Raising a lower bound with cutting planes, one fixed square at a time: 6 electrons in 5 orbitals of formaldoxime with the three bonds at C each 16° out of plane

Formaldoxime (CH₃NO, SMILES C=NO), with the three bonds at C each 16° out of plane. Bond lengths in Å: C–N 1.26; C–H5 1.08. We keep 6 electrons in 5 localized RHF/cc-pVDZ orbitals, and freeze the other 18. Filled in the mean field: 1 = σ(C–N), 2 = σ(C–H5), 3 = sp(N). Empty: 4 = σ*(C–H5), 5 = σ*(C–N).

Let a_p and b_p remove an up and a down electron from orbital p, and E_pq = a_p†a_q + b_p†b_q. Then H = Σ h_pq E_pq + ½ Σ (pq|rs) (E_pq E_rs − δ_qr E_ps) is defined by these rounded integrals, with h_pq = h_qp and (pq|rs) = (qp|rs) = (rs|pq). Any others are set to zero. That can drop small repulsion integrals. With that and the rounding, this H is only a model of the active space. Energies are in millihartree.
h11 = −3813, h22 = −2806, h33 = −2989, h44 = −1898, h55 = −2296, h12 = −147, h13 = −156, h14 = −48, h15 = 177, h23 = −41, h24 = −254, h25 = −135, h34 = 12, h35 = 92, h45 = −42
(11|11) = 856, (11|22) = 422, (11|33) = 533, (11|44) = 426, (11|55) = 733, (22|22) = 702, (22|33) = 285, (22|44) = 638, (22|55) = 449, (33|33) = 782, (33|44) = 280, (33|55) = 511, (44|44) = 635, (44|55) = 450, (55|55) = 693
(12|12) = 14, (13|13) = 28, (14|14) = 15, (15|15) = 158, (23|23) = 2, (24|24) = 151, (25|25) = 24, (34|34) = 3, (35|35) = 31, (45|45) = 24
(11|13) = −22, (11|15) = −68, (11|23) = 14, (11|24) = 97, (11|25) = 43, (11|35) = −38, (11|45) = 10, (22|12) = 23, (22|13) = −4, (22|14) = 25, (22|15) = 72, (22|23) = −14, (22|24) = 11, (22|25) = 7, (22|34) = 11, (22|35) = −30, (22|45) = 18, (33|12) = 2, (33|13) = 37, (33|15) = −125, (33|23) = 7, (33|24) = 31, (33|25) = 27, (33|34) = −25, (33|35) = 25, (33|45) = 9, (44|12) = 16, (44|13) = −10, (44|14) = 18, (44|15) = 77, (44|23) = −12, (44|24) = −5, (44|25) = 3, (44|34) = 14, (44|35) = −31, (44|45) = 12, (55|13) = −18, (55|15) = −34, (55|23) = 8, (55|24) = 106, (55|25) = 30, (55|35) = −31, (55|45) = 3
(12|13) = 8, (12|14) = 13, (12|15) = 13, (12|24) = 6, (12|25) = 13, (12|34) = −2, (12|35) = −4, (12|45) = 13, (13|14) = 7, (13|15) = −20, (13|24) = −10, (13|25) = 2, (13|34) = −5, (13|35) = −10, (13|45) = 7, (14|15) = 4, (14|23) = −2, (14|25) = 12, (14|34) = −2, (14|45) = 17, (15|23) = −4, (15|24) = 33, (15|25) = −8, (15|34) = 9, (15|35) = −20, (15|45) = −5, (23|24) = 6, (23|45) = −2, (24|25) = 6, (24|34) = −5, (24|35) = −12, (24|45) = −9, (25|34) = −3, (25|45) = 19, (34|35) = −2, (34|45) = −3

E₀ is the lowest energy of this finite-basis H for 6 electrons with total spin 0. ⟨H⟩ is linear in the moments γ_pq = ⟨E_pq⟩ and Γ(pq|rs) = ⟨E_pq E_rs⟩ − δ_qr γ_ps, the spin-free one- and two-electron reduced density matrices (RDMs). As H is real, we can take the state to be real, with γ_pq = γ_qp and Γ(pq|rs) = Γ(rs|pq) = Γ(qp|sr). Minimizing ⟨H⟩ over all values of the moments that meet a chosen set of necessary conditions is a semidefinite program, and gives a lower bound (the variational 2-RDM method, or bootstrap).

Our operators are the excitations E_pq, the triplet excitations M_pq = √6 b_p†a_q, the singlet pairs S_pq = b_q a_p + b_p a_q, the triplet pairs T_pq = √6 a_q a_p, the hole pairs S† and T†, and c_p = √2 a_p and c†. The square roots only clear fractions. Averaging a state over all directions of its spin leaves γ and Γ unchanged, so we always do so, for trial states too. Then γ and Γ determine the averages of our operators' products, through ⟨a_p†a_q⟩ = γ_pq/2, ⟨a_p†b_r†b_s a_q⟩ = [2Γ(pq|rs) + Γ(ps|rq)]/6 and ⟨a_p†a_r†a_s a_q⟩ = [Γ(pq|rs) − Γ(ps|rq)]/6, and the same with a and b exchanged.

The N-representability conditions that we impose are:
- Sum rules, two for the number of electrons and one for the total spin: Σ γ_pp = 6, Σ_r Γ(pq|rr) = 5γ_pq and Σ_r Γ(pr|rq) = −γ_pq.
- The square O†O has ⟨O†O⟩ ≥ 0 for every real combination O of the operators in a chosen basis, so that their moment matrix ⟨A†B⟩ is positive semidefinite. It has a block for each type of operator, and the constant 1 counts as type E. Complete blocks give the P (S, T), Q (S†, T†) and G (E, M) conditions.

For a cubic operator O, the three-body terms cancel in the anticommutator {O†, O} = O†O + OO†, which we take as its square. So ⟨{O†, O}⟩ ≥ 0 is one more condition on the same moments (Erdahl). Cubic operators in the basis get blocks of their own, with entries ⟨{A†, B}⟩. The blocks Ec and Ma hold the products E_pq c_r (spin 1/2) and M_pq a_r (spin 3/2), and if complete they give the T2 condition. Sc and Ta hold S_pq c_r (spin 1/2) and T_pq a_r (spin 3/2), and give T1. Not all are independent, as S_pq c_r + S_qr c_p + S_rp c_q = 0.

This H is small enough to diagonalize, so we do that first. To make a trial state, we take the main kets of the exact lowest state, and optimize and round their amplitudes. This trial state, which we don't normalize, gives an upper bound. In its kets, pq creates the singlet pair a_p†b_q† + a_q†b_p†, and pp creates a_p†b_p†.
ψ = 1000|11 22 33⟩ − 86|11 33 44⟩ − 56|22 33 55⟩ − 14|11 22 55⟩ − 13|13 22 55⟩ − 13|15 24 33⟩ − 8|11 33 55⟩ + 7|11 24 35⟩ − 7|14 25 33⟩ + 6|11 22 34⟩ − 6|12 33 55⟩ + 5|33 44 55⟩ − 4|11 23 44⟩ − 4|12 33 44⟩ − 4|15 22 34⟩ − 4|22 33 44⟩ − 3|11 22 35⟩ + 3|11 25 34⟩ − 2|11 33 45⟩ − 2|14 22 33⟩ − |11 22 44⟩ + |11 22 45⟩ + |11 23 55⟩ + |11 44 55⟩ − |13 22 44⟩ + |13 44 55⟩ + |15 22 33⟩
Its energy is U ≈ −12028.930, and its correlation energy, counted from its first ket, is 25. The orbitals hold 1.99, 1.98, 2.00, 0.02 and 0.01 electrons. By the gap we mean U minus the lower bound, and by a gain or loss a rise or fall of the lower bound. We also use E₀ to judge our progress and decide when to stop.

We start with every linear and quadratic operator in the basis. The bound is then −12029.788.

Instead of enlarging the basis, we now add cutting planes: single conditions ⟨{O†, O}⟩ ≥ 0, in which O has up to 5 terms with fixed coefficients. The most violated cut on a few operators is the lowest eigenvector of their moment matrix at the minimizer. We also try 1 − θ times that matrix plus θ times the trial state's, which favours an O that nearly annihilates ψ. The eigenvectors are scaled and rounded to integers.

If the square averages to −v at the minimizer and to s in ψ, then moving the minimizer a fraction v/(v + s) of the way to ψ satisfies the cut. So its gain has the ceiling gap × v/(v + s). At each step we search the cubic operators for small sets that give a violated cut, and shortlist up to ten by cheap estimates that use ψ. We make their cuts for θ = 0, 0.5, 0.8 and 0.95, and discard any that the minimizer satisfies. We try the rest by solving again, and keep the best. Those that we show or work through are picked afterwards: the winner, and a random sample that favours cuts from the same set. Choices are made before rounding, and ties or very near ties are broken arbitrarily. Gains, losses and computed bounds follow from the rounded gaps, so a very small gain or loss shows as zero. Moments, matrix entries, weights and other diagnostics are each rounded from unrounded values, so they can disagree in the last digits, or show as zero when small. Numbers are computed in floating point unless they are called proved. Proved bounds are rounded outwards, and the windows between them come from the printed numbers, as do percentages. By the minimizer we mean the optimal moments, taken near their analytic centre if they aren't unique.

The dual solution is a certificate: it writes ⟨H⟩ as the bound plus nonnegative terms, such as weighted squares. A term's slack is its value in ψ, so the slacks add up to the gap and show where the bound, or ψ, falls short. In a tight certificate, an operator's square can therefore have a large weight only if the operator nearly annihilates ψ. A certificate's split into squares isn't unique, so squares that we quote in different places can come from different splits.

Step 1. The gap is 0.858. We try 22 cuts, and show 6.
The minimizer has Γ(45|54) = −0.0011 (0.0003 in ψ; coefficient 24 in ⟨H⟩, counting every term with this moment) and Γ(12|45) = −0.0074 (−0.0058 in ψ; coefficient 26 in ⟨H⟩). For A = S45c2 and B = S44c1,
⟨{A†, A}⟩ = 4 − 2γ22 − 2γ44 − 2γ55 + Γ(22|44) + Γ(22|55) + 2Γ(44|55) + 2Γ(45|54) = 0.00089
⟨{A†, B}⟩ = 2Γ(12|45) = −0.01475, ⟨{B†, B}⟩ = 8 − 4γ11 − 8γ44 + 4Γ(11|44) + 4Γ(44|44) = 0.0846
In ψ, these entries are 0.00208; −0.0116, 0.085.
θ | O | ⟨{O†, O}⟩ | in ψ | ceiling | gain
0 | 5A + B | −0.041 | 0.021 | 0.57 | 0.112
0.5 | 6A + B | −0.060 | 0.021 | 0.64 | 0.122
0.8 | 7A + B | −0.078 | 0.025 | 0.65 | 0.110
0.8 | 10 E12c4 + 3 E54c4 + E14c2 − E21c4 | −0.16 | 0.090 | 0.55 | 0.156
0 | 3 M51a5 − 2 M41a4 − 2 M52a4 − M42a5 | −0.054 | 0.017 | 0.65 | 0.247
0.5 | 5 M51a5 − 4 M52a4 − M42a5 | −0.085 | 0.025 | 0.66 | 0.426
We keep the square of 5 M51a5 − 4 M52a4 − M42a5. Since M42a5 takes an electron from the nearly empty σ*(C–N), and its adjoint puts an electron into the nearly full σ(C–H5), both nearly annihilate ψ, and its square averages to only 0.066 there.

Step 2. The gap is 0.432. We try 20 cuts, and show 9.
Terms with most slack, taking at most one from each block: the square of M51a5 − 0.8 M52a4 − 0.2 M42a5 with weight 179 has 0.18; the square of E15 − 0.82 E24 + 0.8 E44 − 1.15 + … with weight 168 has 0.07.
The minimizer has Γ(12|12) = 0.0021 (0.0016 in ψ; coefficient 14 in ⟨H⟩). For A = M12a4, B = M11a5 and C = M21a4,
⟨{A†, A}⟩ = 3γ11 − 2Γ(11|22) − 2Γ(11|44) − Γ(12|21) − Γ(14|41) + Γ(22|44) − Γ(24|42) = 0.00030
⟨{A†, B}⟩ = Γ(12|54) − Γ(14|52) = −0.00023, ⟨{B†, B}⟩ = 3γ11 − 3Γ(11|11) − Γ(11|55) − 2Γ(15|51) = 0.0018
⟨{A†, C}⟩ = −3Γ(12|12) = −0.00617, ⟨{B†, C}⟩ = −2Γ(12|45) − Γ(15|42) = 0.0071, ⟨{C†, C}⟩ = 3γ22 − 2Γ(11|22) + Γ(11|44) − Γ(12|21) − Γ(14|41) − 2Γ(22|44) − Γ(24|42) = 0.0624
In ψ, these entries are 0.00066; −0.00047, 0.0019; −0.0047, 0.0061, 0.064.
θ | O | ⟨{O†, O}⟩ | in ψ | ceiling | gain
0 | 7A − 2B + C | −0.024 | 0.027 | 0.203 | 0.012
0.5 | 9A − 2B + C | −0.037 | 0.033 | 0.228 | 0.014
0.8 | 10A − B + C | −0.039 | 0.035 | 0.228 | 0.011
0.95 | 11A + C | −0.037 | 0.040 | 0.208 | 0.007
0.5 | 10 E12c4 − 3 E14c2 + 3 E54c4 − E21c4 − E55c4 | −0.10 | 0.080 | 0.240 | 0.026
0 | 10 E12c4 + 3 E54c4 − E21c4 − E55c4 | −0.072 | 0.072 | 0.216 | 0.014
0.5 | 10 M12a4 + M21a4 | −0.031 | 0.036 | 0.200 | 0.007
0.95 | 15 S25c4 − 7 S45c2 + 6 S44c2 − S44c1 − S55c2 | −0.25 | 0.030 | 0.39 | 0.016
0 | 7 S44c2 − 6 S45c2 − S44c1 − S55c2 | −0.087 | 0.020 | 0.35 | 0.010
We keep the square of 10 E12c4 − 3 E14c2 + 3 E54c4 − E21c4 − E55c4. Since E21c4 puts an electron into the nearly full σ(C–H5), and its adjoint puts an electron into the nearly full σ(C–N), both nearly annihilate ψ, and its square averages to only 0.045 there.

Step 3. The gap is 0.406. We try 12 cuts, and show 6.
The minimizer has Γ(22|55) = 0.0148 (0.0155 in ψ) and Γ(55|55) = 0.00781 (0.00758 in ψ). For A = M21a2, B = M51a5, C = M22a3 and D = M53a5,
⟨{A†, A}⟩ = 3γ22 − Γ(11|22) − 2Γ(12|21) − 3Γ(22|22) = 0.0007
⟨{A†, B}⟩ = −Γ(22|55) − 2Γ(25|52) = 0.00136, ⟨{B†, B}⟩ = 3γ55 − Γ(11|55) − 2Γ(15|51) − 3Γ(55|55) = 0.0009
⟨{A†, C}⟩ = 2Γ(12|23) + Γ(13|22) = −0.0008, ⟨{B†, C}⟩ = 0, ⟨{C†, C}⟩ = 3γ22 − 3Γ(22|22) − Γ(22|33) − 2Γ(23|32) = 0.0018
⟨{A†, D}⟩ = 0, ⟨{B†, D}⟩ = −Γ(13|55) − 2Γ(15|53) = 0.0008, ⟨{C†, D}⟩ = Γ(22|55) + 2Γ(25|52) = −0.0014, ⟨{D†, D}⟩ = 3γ55 − Γ(33|55) − 2Γ(35|53) − 3Γ(55|55) = 0.0015
In ψ, these entries are 0.0010; 0.00064, 0.0011; −0.0005, 0, 0.0020; 0, 0.0006, −0.0006, 0.0018.
θ | O | ⟨{O†, O}⟩ | in ψ | ceiling | gain
0 | 2A − 2B + C + D | −0.010 | 0.0015 | 0.35 | 0.017
0.95 | 3 M21a2 − 2 M51a5 + M22a3 | −0.010 | 0.0047 | 0.276 | 0.009
0.5 | M21a2 − M51a5 | −0.0012 | 0.00079 | 0.245 | 0.008
0 | 2 M21a2 − 2 M51a5 + M53a5 | −0.0063 | 0.0026 | 0.287 | 0.013
0 | 2 M22a4 + 2 M54a5 + M42a4 | −0.0069 | 0.0031 | 0.280 | 0.010
0 | M22a4 + M54a5 | −0.0013 | 0.00068 | 0.267 | 0.007
We keep the square of 2 M21a2 − 2 M51a5 + M22a3 + M53a5.

Step 4. The gap is 0.389. We try 22 cuts, and show 7.
Slack in each block or other part of the certificate, leaving out any that rounds to zero: E 0.119, M 0.019, S 0.010, S† 0.021, T† 0.028, cuts 0.192.
The minimizer has Γ(14|52) = −0.00030 (0.00000 in ψ; coefficient 24 in ⟨H⟩) and Γ(44|55) = 0.0022 (0.0008 in ψ). For A = M12a4, B = M44a5 and C = M52a5,
⟨{A†, A}⟩ = 3γ11 − 2Γ(11|22) − 2Γ(11|44) − Γ(12|21) − Γ(14|41) + Γ(22|44) − Γ(24|42) = 0.00044
⟨{A†, B}⟩ = Γ(12|54) + 2Γ(14|52) = −0.00118, ⟨{B†, B}⟩ = 3γ44 − 3Γ(44|44) − Γ(44|55) − 2Γ(45|54) = 0.0015
⟨{A†, C}⟩ = −Γ(14|55) − 2Γ(15|54) = −0.00063, ⟨{B†, C}⟩ = −2Γ(24|45) − Γ(25|44) = −0.0010, ⟨{C†, C}⟩ = 3γ55 − Γ(22|55) − 2Γ(25|52) − 3Γ(55|55) = 0.003
In ψ, these entries are 0.000658; −0.000474, 0.00104; −0.00007, −0.0004, 0.00286.
θ | O | ⟨{O†, O}⟩ | in ψ | ceiling | gain
0 | 3A + 2B + C | −0.0090 | 0.0052 | 0.247 | 0.005
0.8 | 4A + 3B + C | −0.016 | 0.0084 | 0.255 | 0.004
0.95 | 4 M12a4 + 3 M44a5 − M32a4 + M52a5 | −0.019 | 0.0078 | 0.276 | 0.004
0.95 | 9 M51a5 − 5 M53a5 − M42a5 | −0.035 | 0.015 | 0.272 | 0.010
0.95 | 3 S11c5 − 3 S13c5 + 2 S12c4 + 2 S14c2 + S45c1 | −0.015 | 0.0080 | 0.254 | 0.005
0.5 | 3 S11c5 − 3 S13c5 − 2 S24c1 + S14c2 + S45c1 | −0.019 | 0.0094 | 0.260 | 0.004
0.5 | 20 S45c2 + 8 S14c5 + 6 S44c2 + 3 S44c1 − 2 S44c3 | −0.33 | 0.13 | 0.279 | 0.018
We keep the square of 20 S45c2 + 8 S14c5 + 6 S44c2 + 3 S44c1 − 2 S44c3.

Step 5. The gap is 0.371. We try 23 cuts, and show 7.
The minimizer has γ44 = 0.0161 (0.0156 in ψ). For A = S14c5, B = S44c2 and C = S55c2,
⟨{A†, A}⟩ = 4 − 2γ11 − 2γ44 − 2γ55 + 2Γ(11|44) + Γ(11|55) + 2Γ(14|41) + Γ(44|55) = 0.00012
⟨{A†, B}⟩ = 2Γ(14|52) = −0.000386, ⟨{B†, B}⟩ = 8 − 4γ22 − 8γ44 + 4Γ(22|44) + 4Γ(44|44) = 0.00112
⟨{A†, C}⟩ = −2Γ(12|45) − 2Γ(15|42) = 0.00186, ⟨{B†, C}⟩ = 4Γ(45|45) = 0.0094, ⟨{C†, C}⟩ = 8 − 4γ22 − 8γ55 + 4Γ(22|55) + 4Γ(55|55) = 0.085
In ψ, these entries are 0.000265; −0.000004, 0.0012; 0.000526, 0.00784, 0.088.
θ | O | ⟨{O†, O}⟩ | in ψ | ceiling | gain
0 | 7A + 7B − C | −0.050 | 0.042 | 0.202 | 0.005
0.5 | 9A + 7B − C | −0.064 | 0.049 | 0.210 | 0.005
0.8 | 14A + 8B − C | −0.11 | 0.076 | 0.219 | 0.005
0.95 | 22A + 7B − C | −0.13 | 0.14 | 0.179 | 0.002
0.95 | 9 M42a4 + 7 M52a4 + 3 M22a4 + M42a5 − M51a4 | −0.075 | 0.057 | 0.211 | 0.007
0.95 | 17 S25c4 + 6 S44c2 − 6 S45c2 − S44c1 − S55c2 | −0.19 | 0.034 | 0.31 | 0.013
0.5 | 8 S44c2 − 7 S45c2 − S44c1 − S55c2 | −0.093 | 0.017 | 0.31 | 0.009
We keep the square of 17 S25c4 + 6 S44c2 − 6 S45c2 − S44c1 − S55c2.

Step 6. The gap is 0.358. We try 22 cuts, and show 6.
The minimizer has γ44 = 0.0161 (0.0156 in ψ). For A = S14c5, B = S44c2, C = S45c1, D = S45c3 and F = S55c2,
⟨{A†, A}⟩ = 4 − 2γ11 − 2γ44 − 2γ55 + 2Γ(11|44) + Γ(11|55) + 2Γ(14|41) + Γ(44|55) = −0.000084
⟨{A†, B}⟩ = 2Γ(14|52) = −0.00010, ⟨{B†, B}⟩ = 8 − 4γ22 − 8γ44 + 4Γ(22|44) + 4Γ(44|44) = 0.00126
⟨{A†, C}⟩ = −2 + γ11 + γ44 + γ55 − Γ(11|44) − Γ(14|41) + Γ(15|51) − Γ(44|55) − Γ(45|54) = −0.00032, ⟨{B†, C}⟩ = 2Γ(12|54) = −0.00078, ⟨{C†, C}⟩ = 4 − 2γ11 − 2γ44 − 2γ55 + Γ(11|44) + Γ(11|55) + 2Γ(44|55) + 2Γ(45|54) = 0.0027
⟨{A†, D}⟩ = γ13 − Γ(13|44) − Γ(14|43) + Γ(15|53) = −0.00057, ⟨{B†, D}⟩ = 2Γ(23|45) = 0.0007, ⟨{C†, D}⟩ = −2γ13 + Γ(13|44) + Γ(13|55) = 0.0001, ⟨{D†, D}⟩ = 4 − 2γ33 − 2γ44 − 2γ55 + Γ(33|44) + Γ(33|55) + 2Γ(44|55) + 2Γ(45|54) = 0.0038
⟨{A†, F}⟩ = −2Γ(12|45) − 2Γ(15|42) = 0.0019, ⟨{B†, F}⟩ = 4Γ(45|45) = 0.0097, ⟨{C†, F}⟩ = 2Γ(12|45) = −0.0132, ⟨{D†, F}⟩ = 2Γ(23|54) = 0.0063, ⟨{F†, F}⟩ = 8 − 4γ22 − 8γ55 + 4Γ(22|55) + 4Γ(55|55) = 0.086
In ψ, these entries are 0.00026; 0.00000, 0.00120; −0.00025, −0.00094, 0.0021; −0.00041, 0.0006, 0, 0.0023; 0.0005, 0.00784, −0.0116, 0.0050, 0.088.
θ | O | ⟨{O†, O}⟩ | in ψ | ceiling | gain
0 | 4A + 4B − 3C + D − F | −0.028 | 0.016 | 0.228 | 0.021
0.5 | 5A + 3B − 3C + 2D − F | −0.030 | 0.015 | 0.239 | 0.010
0.8 | 12A + 3B + 3D − 2C − F | −0.076 | 0.034 | 0.247 | 0.005
0.95 | 37A + 8D + 3B + 2C − F | −0.39 | 0.23 | 0.225 | 0.003
0.5 | 7 S14c5 + 5 S44c2 − 2 S45c1 − S55c2 | −0.035 | 0.033 | 0.184 | 0.008
0.95 | 13 S44c2 − 6 S45c1 − 2 S55c2 − S44c3 | −0.13 | 0.056 | 0.250 | 0.008
We keep the square of 4 S14c5 + 4 S44c2 − 3 S45c1 + S45c3 − S55c2.

Step 7. The gap is 0.337. We try 22 cuts, and show 6.
The minimizer has γ44 = 0.0161 (0.0156 in ψ). For A = S44c2, B = S55c2 and C = S44c3,
⟨{A†, A}⟩ = 8 − 4γ22 − 8γ44 + 4Γ(22|44) + 4Γ(44|44) = 0.001126
⟨{A†, B}⟩ = 4Γ(45|45) = 0.00959, ⟨{B†, B}⟩ = 8 − 4γ22 − 8γ55 + 4Γ(22|55) + 4Γ(55|55) = 0.0861
⟨{A†, C}⟩ = −4γ23 + 4Γ(23|44) = 0.00497, ⟨{B†, C}⟩ = 0, ⟨{C†, C}⟩ = 8 − 4γ33 − 8γ44 + 4Γ(33|44) + 4Γ(44|44) = 0.062
In ψ, these entries are 0.00120; 0.0078, 0.088; 0.0035, 0, 0.062.
θ | O | ⟨{O†, O}⟩ | in ψ | ceiling | gain
0 | 24A − 3B − 2C | −0.19 | 0.27 | 0.139 | 0.002
0.5 | 19A − 2B − C | −0.10 | 0.12 | 0.153 | 0.001
0.95 | 20A − 2B − C | −0.11 | 0.13 | 0.154 | 0.001
0 | 9 M52a4 − 7 M51a5 + 5 M22a4 + 2 M42a5 − 2 M52a5 | −0.052 | 0.10 | 0.115 | 0.007
0.5 | 6 M51a5 − 3 M53a5 − 2 M52a4 − M42a5 − M44a5 | −0.015 | 0.011 | 0.194 | 0.015
0 | 11 S44c2 − 4 S45c1 − 2 S55c2 − S44c3 | −0.079 | 0.064 | 0.186 | 0.005
We keep the square of 6 M51a5 − 3 M53a5 − 2 M52a4 − M42a5 − M44a5.

Step 8. The gap is 0.322. We try 21 cuts, and show 9.
Terms with most slack: the square of E24 − 0.86 E44 − 0.86 E22 + 1.3 + … with weight 131 has 0.07; the square of M51a5 − 0.8 M52a4 − 0.2 M42a5 with weight 46 has 0.045.
The minimizer has Γ(12|12) = 0.0022 (0.0016 in ψ; coefficient 14 in ⟨H⟩). For A = S11c5, B = S13c5 and C = S22c5,
⟨{A†, A}⟩ = 8 − 8γ11 − 4γ55 + 4Γ(11|11) + 4Γ(11|55) = 0.00294
⟨{A†, B}⟩ = −4γ13 + 4Γ(11|13) + 2Γ(13|55) = 0.00229, ⟨{B†, B}⟩ = 4 − 2γ11 − 2γ33 − 2γ55 + 2Γ(11|33) + Γ(11|55) + 2Γ(13|31) + Γ(33|55) = 0.00242
⟨{A†, C}⟩ = 4Γ(12|12) = 0.0087, ⟨{B†, C}⟩ = 4Γ(12|32) = −0.00212, ⟨{C†, C}⟩ = 8 − 8γ22 − 4γ55 + 4Γ(22|22) + 4Γ(22|55) = 0.085
In ψ, these entries are 0.00290; 0.00203, 0.00250; 0.0063, −0.0014, 0.088.
θ | O | ⟨{O†, O}⟩ | in ψ | ceiling | gain
0 | 7A − 7B − C | −0.028 | 0.046 | 0.122 | 0.003
0.5 | 8A − 8B − C | −0.038 | 0.051 | 0.137 | 0.004
0.8 | 9A − 9B − C | −0.047 | 0.058 | 0.144 | 0.004
0.8 | 11 M12a4 + M21a4 | −0.022 | 0.040 | 0.114 | 0.002
0 | 2 M12a4 + 2 M44a5 − M42a4 | −0.0044 | 0.0029 | 0.194 | 0.002
0.8 | 9 S11c5 − 9 S13c5 + 3 S14c2 + 2 S45c1 − S22c5 | −0.095 | 0.067 | 0.189 | 0.012
0.5 | 2 S11c5 − 2 S13c5 − 2 S14c5 − 2 S24c1 − S44c2 | −0.0078 | 0.0061 | 0.181 | 0.002
0.8 | 9 S11c5 − 8 S13c5 + S15c3 − S22c5 | −0.049 | 0.053 | 0.155 | 0.005
0.5 | 8 S11c5 − 8 S13c5 + 2 S45c1 − S22c5 | −0.060 | 0.056 | 0.167 | 0.008
We keep the square of 9 S11c5 − 9 S13c5 + 3 S14c2 + 2 S45c1 − S22c5.

Step 9. The gap is 0.310. We try 23 cuts, and show 7.
The minimizer has γ44 = 0.01593 (0.01563 in ψ). For A = S44c2, B = S45c1, C = S55c2 and D = S44c3,
⟨{A†, A}⟩ = 8 − 4γ22 − 8γ44 + 4Γ(22|44) + 4Γ(44|44) = 0.00111
⟨{A†, B}⟩ = 2Γ(12|54) = −0.00074, ⟨{B†, B}⟩ = 4 − 2γ11 − 2γ44 − 2γ55 + Γ(11|44) + Γ(11|55) + 2Γ(44|55) + 2Γ(45|54) = 0.0030
⟨{A†, C}⟩ = 4Γ(45|45) = 0.0097, ⟨{B†, C}⟩ = 2Γ(12|45) = −0.0125, ⟨{C†, C}⟩ = 8 − 4γ22 − 8γ55 + 4Γ(22|55) + 4Γ(55|55) = 0.085
⟨{A†, D}⟩ = −4γ23 + 4Γ(23|44) = 0.0048, ⟨{B†, D}⟩ = 2Γ(13|54) = −0.0010, ⟨{C†, D}⟩ = 0, ⟨{D†, D}⟩ = 8 − 4γ33 − 8γ44 + 4Γ(33|44) + 4Γ(44|44) = 0.061
In ψ, these entries are 0.00120; −0.00094, 0.0021; 0.00784, −0.01158, 0.088; 0.0035, −0.00055, 0, 0.062.
θ | O | ⟨{O†, O}⟩ | in ψ | ceiling | gain
0 | 11A − 4B − 2C − D | −0.092 | 0.064 | 0.183 | 0.007
0.5 | 12A − 5B − 2C − D | −0.12 | 0.055 | 0.213 | 0.007
0.8 | 13A − 5B − 2C − D | −0.13 | 0.056 | 0.217 | 0.007
0.95 | 14A − 6B − 2C − D | −0.14 | 0.061 | 0.216 | 0.005
0.5 | 5 M52a4 − 3 M12a4 + 3 M41a4 + M42a5 − M52a5 | −0.011 | 0.024 | 0.097 | 0.001
0.8 | 5 M51a5 − 4 M52a4 − M42a5 + M52a5 | −0.0045 | 0.022 | 0.053 | 0.004
0.5 | 25 S22c4 + 13 S12c4 + 3 S22c5 − 2 S11c4 + 2 S44c3 | −0.31 | 0.25 | 0.172 | 0.004
We keep the square of 12 S44c2 − 5 S45c1 − 2 S55c2 − S44c3.

Step 10. The gap is 0.303. We try 12 cuts, and show 5.
The minimizer has Γ(44|55) = 0.0026 (0.0008 in ψ) and Γ(14|52) = −0.00024 (0.00000 in ψ; coefficient 24 in ⟨H⟩). For A = M12a4, B = M44a5 and C = M52a5,
⟨{A†, A}⟩ = 3γ11 − 2Γ(11|22) − 2Γ(11|44) − Γ(12|21) − Γ(14|41) + Γ(22|44) − Γ(24|42) = 0.0008
⟨{A†, B}⟩ = Γ(12|54) + 2Γ(14|52) = −0.00106, ⟨{B†, B}⟩ = 3γ44 − 3Γ(44|44) − Γ(44|55) − 2Γ(45|54) = 0.0005
⟨{A†, C}⟩ = −Γ(14|55) − 2Γ(15|54) = −0.0005, ⟨{B†, C}⟩ = −2Γ(24|45) − Γ(25|44) = −0.0008, ⟨{C†, C}⟩ = 3γ55 − Γ(22|55) − 2Γ(25|52) − 3Γ(55|55) = 0.003
In ψ, these entries are 0.00066; −0.00047, 0.00104; −0.0001, −0.0004, 0.003.
θ | O | ⟨{O†, O}⟩ | in ψ | ceiling | gain
0 | 3A + 3B + C | −0.012 | 0.0068 | 0.193 | 0.016
0.95 | 4A + 3B + C | −0.014 | 0.0084 | 0.189 | 0.013
0.5 | 5 M11a2 − 3 M41a5 − M11a5 + M12a3 + M43a5 | −0.016 | 0.019 | 0.139 | 0.006
0.5 | M12a4 + M44a5 | −0.00085 | 0.00075 | 0.161 | 0.007
0.5 | 2 M12a4 + 2 M44a5 − M42a4 | −0.0065 | 0.0029 | 0.210 | 0.015
We keep the square of 3 M12a4 + 3 M44a5 + M52a5.

Step 11. The gap is 0.287. We try 19 cuts, and show 7.
The minimizer has γ25 = −0.005 (0.000 in ψ; coefficient −270 in ⟨H⟩). For A = S25c4, B = S22c4 and C = S12c5,
⟨{A†, A}⟩ = 4 − 2γ22 − 2γ44 − 2γ55 + Γ(22|44) + 2Γ(22|55) + 2Γ(25|52) + Γ(44|55) = 0.00016
⟨{A†, B}⟩ = −4γ25 + 4Γ(22|25) + 2Γ(25|44) = 0.000606, ⟨{B†, B}⟩ = 8 − 8γ22 − 4γ44 + 4Γ(22|22) + 4Γ(22|44) = 0.00101
⟨{A†, C}⟩ = γ14 − Γ(12|24) − Γ(14|22) + Γ(15|54) = 0.00048, ⟨{B†, C}⟩ = 2Γ(12|54) = −0.00088, ⟨{C†, C}⟩ = 4 − 2γ11 − 2γ22 − 2γ55 + 2Γ(11|22) + Γ(11|55) + 2Γ(12|21) + Γ(22|55) = 0.0036
In ψ, these entries are 0.00008; −0.00002, 0.00126; 0.00005, −0.00094, 0.0037.
θ | O | ⟨{O†, O}⟩ | in ψ | ceiling | gain
0 | 3A − 2B − C | −0.0046 | 0.0056 | 0.129 | 0.001
0.5 | 5A − 2B − C | −0.0088 | 0.0069 | 0.161 | 0.001
0.8 | 10A − 2B − C | −0.014 | 0.013 | 0.149 | 0.000
0.8 | 11 M22a4 + 11 M54a5 + 6 M52a4 + 5 M42a4 + M42a5 | −0.091 | 0.12 | 0.124 | 0.001
0.8 | 16 M42a4 + 3 M51a5 − 2 M41a5 − 2 M51a4 + M23a4 | −0.043 | 0.10 | 0.086 | 0.002
0 | 10 S25c4 − 9 S22c4 − 3 S12c5 + 3 S24c3 − S44c3 | −0.12 | 0.062 | 0.189 | 0.004
0.8 | 32 S25c4 − 8 S22c4 − 3 S12c5 − S44c3 | −0.20 | 0.13 | 0.174 | 0.000
We keep the square of 10 S25c4 − 9 S22c4 − 3 S12c5 + 3 S24c3 − S44c3.

Steps 12 to 15, showing only what we keep:
step | gap | θ | O | ⟨{O†, O}⟩ | in ψ | ceiling | gain
12 | 0.283 | 0.5 | 5 M51a5 − 3 M52a4 + 2 M43a4 − M42a5 + M52a5 | −0.0066 | 0.015 | 0.086 | 0.006
13 | 0.277 | 0.5 | 25 M42a4 + 7 M43a4 + 3 M33a5 − 3 M51a4 + 2 M23a4 | −0.13 | 0.17 | 0.120 | 0.004
14 | 0.273 | 0.5 | 18 S14c5 + 17 S44c2 − 4 S45c2 − 2 S55c2 + S22c5 | −0.17 | 0.22 | 0.119 | 0.006
15 | 0.267 | 0 | 5 M51a5 − 4 M52a4 − 2 M53a5 − M13a4 − M42a5 | −0.0049 | 0.015 | 0.066 | 0.003

With 15 cuts, the bound is −12029.194 and the gap is 0.264. We stop here, because our limited search finds no candidate that gains much, though a wider one might. These are the cuts' weights in the final certificate, and what each is now worth:
step | gain when added | weight now | loss if removed now
1 | 0.426 | 0 | 0.000
2 | 0.026 | 0.091 | 0.000
3 | 0.017 | 0 | 0.000
4 | 0.018 | 0.025 | 0.001
5 | 0.013 | 0 | 0.000
6 | 0.021 | 0 | 0.000
7 | 0.015 | 2.1 | 0.013
8 | 0.012 | 0.002 | 0.000
9 | 0.007 | 0.41 | 0.020
10 | 0.016 | 1.2 | 0.002
11 | 0.004 | 0.054 | 0.002
12 | 0.006 | 0.79 | 0.001
13 | 0.004 | 0.085 | 0.008
14 | 0.006 | 0.075 | 0.008
15 | 0.003 | 1.3 | 0.003
Putting the cuts' terms into the basis instead (36 more operators), so that the solver can choose the coefficients, leaves a gap of 0.193.

Completing every cubic block would leave a gap of 0.023.

The sum-of-squares certificate for the conditions that we chose, rounded to rational numbers and verified in exact arithmetic, proves E₀ ≥ −12029.195.

With the trial state, we have proved −12029.195 ≤ E₀ ≤ −12028.930, a window of 0.265, or 1.1% of ψ's correlation energy. Our earlier diagonalization gave E₀ ≈ −12028.953, so the lower bound is off by 0.242 and the upper by 0.023.